The Hartree–Fock weight in quartet BGe, from energy moments

BGe has a bond of 1.99 Å, with z pointing from B to Ge. Ĥ is the Coulomb Hamiltonian of 7 electrons (30 more are frozen) in 8 orbitals: 8σ² 9σ² 10σ¹ 4π² of Hartree–Fock (ROHF) in cc-pVTZ, and the 3 virtual combinations closest to the STO-3G space. Its rounded integrals define a finite-basis problem, not the continuum one. Energies are in mEh, with totals counted from E(ROHF) = −2099.964 Eh. The spin-averaged Fock levels are 8σ −673 (62% on Ge), 9σ −413 (72% on Ge), 10σ −154 (87% on B), 4π −140 (54% on Ge), 5π 197 (54% on B) and 11σ 478 (54% on Ge). Percentages are uncertified weights of orbitals on atoms and, below, of vectors in excitations i → a of the ROHF determinant (only the largest are listed).

ψ is the lowest of 352 ⁴A₂ states (in C₂v), with energy E₀. Bound w = |⟨Φ|ψ⟩|², for the ROHF determinant Φ, from its Lanczos coefficients a_k (diagonal) and b_k, which encode its energy moments, and a sharp floor under the second level. Bounds are rounded outwards. Widths are taken from the printed bounds; other table entries, intermediate steps and diagnostics use unrounded values.

As exceptions, (V/D)², the share of the variance and the share of the slack come from the printed numbers.

The second ⁴A₂ level (66% 9σ → 10σ), rounded down, is β = 79. A verified Cholesky factorization of Ĥ − β plus a rank-one term proves that only ψ lies below it (this step needs the whole matrix, and is not timed below). So w is Φ's whole weight below 79. These are the heaviest excitations in ψ, each with the norm V and mean energy D of its part of ĤΦ, and the first-order weight (V/D)² (all uncertified):
excitation | coupling V | energy D | (V/D)² | weight in ψ
9σ 4π → 10σ 5π | 60 | 532 | 0.013 | 0.016
8σ 9σ → 4π 5π | 73 | 765 | 0.0091 | 0.0095
4π² → 5π² | 65 | 426 | 0.023 | 0.0090
9σ → 10σ | 0 | – | 0 | 0.0074
9σ² → 5π² | 63 | 795 | 0.0063 | 0.0063

Their V² make up 35% of the variance, b₁² = 222.56². With a₁ = 0, Cantelli's inequality gives w ≥ 79²/(79² + 222.56²) ≈ 0.111. Next, a₂ = 988.63, so the Ritz values are 494.315 ∓ √(494.315² + 222.56²) = −47.79 and 1036.42. As E₀ is below the first, averaging (Ĥ − 1036.42)² in Φ gives w ≤ (222.56² + 1036.42²)/1084.21² ≈ 0.956 (Gauss). For the other side, the pivots of the Lanczos matrix minus β start from d₁ = −79, with d₂ = 988.63 − 79 + 222.56²/79 = 1536.6. Closing the chain with a* = β + b₂²/d₂ = 79 + 426.21²/1536.6 = 197.2 makes β an eigenvalue, with the levels −102.3, 79 and 1209.1 (Gauss–Radau) and the lowest eigenvector (1, −0.4595, 0.6539). No spectrum with these moments has less weight below β (Chebyshev–Markov–Stieltjes), so w ≥ 1/(1 + 0.4595² + 0.6539²) ≈ 0.610.

Repeating this for 10 steps (1 ms to find a_k and b_k), the lowest levels also enclose E₀ (Lehmann, Ritz). The last column uses the uncertified w = 0.91786:
k | a_k | b_k | d_k | a* | E₀ ≥ | E₀ ≤ | w ≥ | w ≤ | width/(1 − w)
1 | 0 | 223 | −79 | −548 | −627.1 | 0 | 0.111 | 1 | 11
2 | 989 | 426 | 1537 | 197 | −102.3 | −47.7 | 0.610 | 0.956 | 4.2
3 | 1336 | 609 | 1139 | 405 | −65.4 | −54.2 | 0.834 | 0.939 | 1.3
4 | 1515 | 761 | 1111 | 600 | −59.2 | −55.8 | 0.893 | 0.933 | 0.49
5 | 1483 | 801 | 882 | 807 | −57.9 | −56.4 | 0.909 | 0.929 | 0.24
6 | 1556 | 848 | 749 | 1040 | −57.49 | −56.83 | 0.914 | 0.925 | 0.13
7 | 1890 | 879 | 850 | 988 | −57.35 | −57.04 | 0.9162 | 0.9220 | 0.071
8 | 1618 | 726 | 631 | 914 | −57.30 | −57.16 | 0.9171 | 0.9200 | 0.035
9 | 1525 | 714 | 611 | 914 | −57.273 | −57.219 | 0.9175 | 0.9189 | 0.017
10 | 1602 | 812 | 688 | 1037 | −57.265 | −57.241 | 0.91776 | 0.91840 | 0.0078

At k = 3, 80% of the slack is in the lower bound, whose spectrum puts 0.12 at 79. The true second level has 0.012, and the heaviest excited levels have 0.012 at 79 (66% 9σ → 10σ), 0.0051 at 194 (65% 4π → 5π) and 0.0074 at 755 (20% 8σ 9σ → 5π²), uncertified. Lowering β to 11 or −30 would leave w ≥ 0.640 or 0.210. Knowing E₀ = −57.26 would give Eckart's w ≥ 79/136.26 ≈ 0.579, and Gordon's w ≤ 1/(1 + (57.26/222.56)²) ≈ 0.938, and then [0.874, 0.928] at k = 2, [0.908, 0.924] at k = 3 and [0.9151, 0.9207] at k = 4.

Varying B–Ge, with new orbitals each time:
B–Ge | b₁ | a₂ | b₂ | β | w ≥ (Cantelli) | w at k = 2 | w later | heaviest excitation
1.70 Å | 211 | 1165 | 501 | 101 | 0.185 | [0.677, 0.971] | [0.9352, 0.9398] at k = 7 | 1.2% 9σ 4π → 10σ 5π
1.99 Å | 223 | 989 | 426 | 79 | 0.111 | [0.610, 0.956] | [0.9171, 0.9200] at k = 8 | 1.6% 9σ 4π → 10σ 5π
2.30 Å | 217 | 816 | 384 | 56 | 0.062 | [0.514, 0.942] | [0.8842, 0.8885] at k = 8 | 1.9% 9σ 4π → 10σ 5π
2.70 Å | 188 | 695 | 289 | 36 | 0.035 | [0.508, 0.940] | [0.8468, 0.8502] at k = 10 | 3.4% 10σ 4π → 5π 11σ
3.20 Å | 172 | 659 | 192 | 26 | 0.022 | [0.615, 0.944] | [0.8955, 0.8994] at k = 9 | 2.6% 10σ 4π → 11σ 5π

So w is lower at 2.70 Å than at any other value shown.